Relaxation rate of a birth–death process with stimulated and spontaneous emission

A count n = 0, 1, 2, … rises by one at rate b(n) = 4n/(n + 6) + (n + 1) (saturating self-activation + stimulated and spontaneous emission) and falls by one at rate d(n) = n + 0.1n(n − 1) (decay + pairwise competition). Bound the generator's gap Δ, with no cut-off on n.

Bounds are rounded outwards (lower ones down, upper ones up), and the constant B in Hardy's inequality is rounded up. Percentages come from the printed bounds.

For any observable f, the differences f(n+1) − f(n) decay under a tridiagonal matrix whose row n is −d(n), a(n) = b(n) + d(n+1), −b(n+1). Constants drop out, so its lowest level is Δ. A positive trial vector with successive ratios v(n) gives Chen's Barta-type bound Δ ≥ inf κ(n), κ = a(n) − d(n)/v(n−1) − b(n+1)v(n).
With v = 1, κ = (n³ + 13n² + 42n − 120)/[5(n + 6)(n + 7)], and runs −4/7, −8/35, 1/15, 1/3, 32/55, 9/11, …. Its least value is at n = 0, and gives no bound.

From π(n+1)/π(n) = b(n)/d(n+1), the equilibrium π runs 0.092, 0.092, 0.108, 0.120, 0.123, 0.116, 0.101, 0.081, 0.060, 0.042, 0.027, 0.017, 0.0098, 0.0053, 0.0028, …, with median 4. Hardy's inequality gives Δ ≥ 1/(4B), where B is the largest product of a tail's probability and the resistance Σ1/(πb) between it and the median. From the unrounded π, the largest on each side are 0.0923 × 18.9 for n ≤ 0 and 0.248 × 3.44 for n ≥ 7. So Δ ≥ 1/(4 × 1.75) ≥ 0.142.

To force κ ≥ x, take p(n) = b(n+1)v(n) from the pivots p(n) = a(n) − x − b(n)d(n)/p(n−1):
n | b | d | a | p at x = 0.5, rounded down | at 0.51, up
0 | 1 | 0 | 2 | 1.5 | 1.49
1 | 18/7 | 1 | 167/35 | 2.557 | 2.536
2 | 4 | 2.2 | 7.6 | 3.658 | 3.62
3 | 16/3 | 3.6 | 158/15 | 4.784 | 4.72
4 | 6.6 | 5.2 | 13.6 | 5.926 | 5.819
5 | 86/11 | 7 | 185/11 | 7.083 | 6.904
6 | 9 | 9 | 20.2 | 8.264 | 7.958
7 | 132/13 | 11.2 | 1544/65 | 9.492 | 8.954
8 | 79/7 | 13.6 | 962/35 | 10.81 | 9.835
9 | 12.4 | 16.2 | 31.4 | 12.31 | 10.47
10 | 13.5 | 19 | 35.5 | 14.16 | 10.5
11 | 248/17 | 22 | 3382/85 | 16.62 | 8.713
12 | 47/3 | 25.2 | 664/15 | – | −1.554
As p(11) ≥ b(12), continue with v = 1. Then κ(12 + j) − 0.5 ≥ (2j³ + 93j² + 1387j + 6258)/[10(j + 18)(j + 19)] ≥ 0, so Δ ≥ 0.5. The pivot −1.554 shows that a finite block has a level at or below 0.51, so Δ ≤ 0.51.

The same two tests, with x optimized:
pivots kept | tail v | Δ ≥ | Δ ≤ | width over the best upper bound | seconds
3 | 1 | none | 0.964 | – | 0.1
6 | 1 | 0.315 | 0.639 | 64% | 0.1
9 | 1 | 0.475 | 0.543 | 13% | 0.1
12 | 1 | 0.5023 | 0.5131 | 2.1% | 0.1
15 | 1 | 0.50536 | 0.50659 | 0.24% | 0.1
18 | 1 | 0.505614 | 0.505711 | 0.019% | 0.1
21 | 1 | 0.505629 | 0.505636 | 0.0014% | 0.1

So 0.505629 ≤ Δ ≤ 0.505636, a width of 0.0014% of the upper bound. Hardy reaches 28% of that bound. The test function n has ⟨b⟩/Var n ≈ 7.01/9.38, about 1.48 times that bound (uncertified).